Euler–Rayleigh sums for a finite-range well in two dimensions

(a) A particle in two dimensions has H = p² − λv, with ħ = 1, v = 1 + 2r² for r < 1 and v = 0 beyond. Enclose the coupling λ₁ above which it has a negative level with angular momentum ℓ = 2. Also bound the next such coupling λ₂ with the same symmetry.
(b) As in (a), with v = 1 + 2r³ in place of 1 + 2r².
(c) As in (a), with v = 1 + 2r⁴ in place of 1 + 2r².

Bounds are rounded outwards (lower ones down, upper ones up). Gaps and percentages come from the rounded numbers as printed.

(a) Writing ψ = r²e^(2iθ)f(r) makes f a radial function in 6 dimensions, with ∇²f = f″ + 5f′/r and weight r⁵. At zero energy f ∝ 1/r⁴ outside, so f′(1) = −4f(1). The regular solution of −∇²f = λvf is Σ(−λ)ᵏfₖ, with f₀ = 1, and each rⁿ in vfₖ puts rⁿ⁺²/((n + 2)(n + 6)) into fₖ₊₁. With cₖ = fₖ(1) + fₖ′(1)/4, Σ(−λ)ᵏcₖ is entire of order ½ and equals Π(1 − λ/λⱼ). Newton's identities give sₖ = Σλⱼ⁻ᵏ, and sₖ^(−1/k) < λ₁ < sₖ₋₁/sₖ.

Order 1:
  f₁ = r²/12 + r⁴/16
  c₁ = 1/8 + 1/8 = 1/4
  s₁ = c₁ = 1/4
so λ₁ ≥ 4.

Order 2:
  f₂ = r⁴/384 + 11r⁶/2880 + r⁸/768
  c₂ = 1/192 + 11/1152 + 1/256 = 43/2304
  s₂ = c₁s₁ − 2c₂ = 1/16 − 43/1152 = 29/1152
so λ₁ ≥ 6.3 and λ₁ ≤ 9.94.

Order 3:
  f₃ = r⁶/23040 + 13r⁸/138240 + 103r¹⁰/1612800 + r¹²/73728
  c₃ = 1/9216 + 13/46080 + 103/460800 + 1/18432 = 77/115200
  s₃ = c₁s₂ − c₂s₁ + 3c₃ = 29/4608 − 43/9216 + 77/38400 = 93/25600
so λ₁ ≥ 6.505 and λ₁ ≤ 6.93.

So 6.505 ≤ λ₁ ≤ 6.930, a gap of 6.5% of λ₁ itself. Numerically (uncertified) λ₁ ≈ 6.5379. On the same scale the lower bounds 4.000, 6.300 and 6.505 miss it by 39%, 3.6% and 0.50%, and the upper bounds 9.940 and 6.930 by 52% and 6.0%.

Removing the first term from s₂, which works best, gives λ₂ ≥ (29/1152 − 1/6.93²)^(−1/2) ≥ 15.1, against about 27.4 (uncertified).

(b) Order 1:
  f₁ = r²/12 + 2r⁵/45
  c₁ = 1/8 + 1/10 = 9/40
  s₁ = c₁ = 9/40
so λ₁ ≥ 4.44.

Order 2:
  f₂ = r⁴/384 + 19r⁷/6930 + r¹⁰/1575
  c₂ = 1/192 + 19/2520 + 1/450 = 503/33600
  s₂ = c₁s₁ − 2c₂ = 81/1600 − 503/16800 = 139/6720
so λ₁ ≥ 6.95 and λ₁ ≤ 10.88.

Order 3:
  f₃ = r⁶/23040 + 1763r⁹/25945920 + 53r¹²/1663200 + 2r¹⁵/448875
  c₃ = 1/9216 + 1763/7983360 + 53/415800 + 1/47250 = 381581/798336000
  s₃ = c₁s₂ − c₂s₁ + 3c₃ = 417/89600 − 1509/448000 + 381581/266112000 = 28949/10644480
so λ₁ ≥ 7.164 and λ₁ ≤ 7.606.

So 7.164 ≤ λ₁ ≤ 7.606, a gap of 6.1% of λ₁ itself. Numerically (uncertified) λ₁ ≈ 7.1968. On the same scale the lower bounds 4.440, 6.950 and 7.164 miss it by 38%, 3.4% and 0.46%, and the upper bounds 10.880 and 7.606 by 51% and 5.7%.

Removing the first term from s₂, which works best, gives λ₂ ≥ (139/6720 − 1/7.606²)^(−1/2) ≥ 17.1, against about 31.2 (uncertified).

(c) Order 1:
  f₁ = r²/12 + r⁶/30
  c₁ = 1/8 + 1/12 = 5/24
  s₁ = c₁ = 5/24
so λ₁ ≥ 4.8.

Order 2:
  f₂ = r⁴/384 + r⁸/480 + r¹²/2880
  c₂ = 1/192 + 1/160 + 1/720 = 37/2880
  s₂ = c₁s₁ − 2c₂ = 25/576 − 37/1440 = 17/960
so λ₁ ≥ 7.51 and λ₁ ≤ 11.77.

Order 3:
  f₃ = r⁶/23040 + r¹⁰/19200 + 13r¹⁴/725760 + r¹⁸/570240
  c₃ = 1/9216 + 7/38400 + 13/161280 + 1/103680 = 5531/14515200
  s₃ = c₁s₂ − c₂s₁ + 3c₃ = 17/4608 − 37/13824 + 5531/4838400 = 1159/537600
so λ₁ ≥ 7.74 and λ₁ ≤ 8.214.

So 7.740 ≤ λ₁ ≤ 8.214, a gap of 6.1% of λ₁ itself. Numerically (uncertified) λ₁ ≈ 7.7755. On the same scale the lower bounds 4.800, 7.510 and 7.740 miss it by 38%, 3.4% and 0.46%, and the upper bounds 11.770 and 8.214 by 51% and 5.6%.

Removing the first term from s₂, which works best, gives λ₂ ≥ (17/960 − 1/8.214²)^(−1/2) ≥ 18.6, against about 34.0 (uncertified).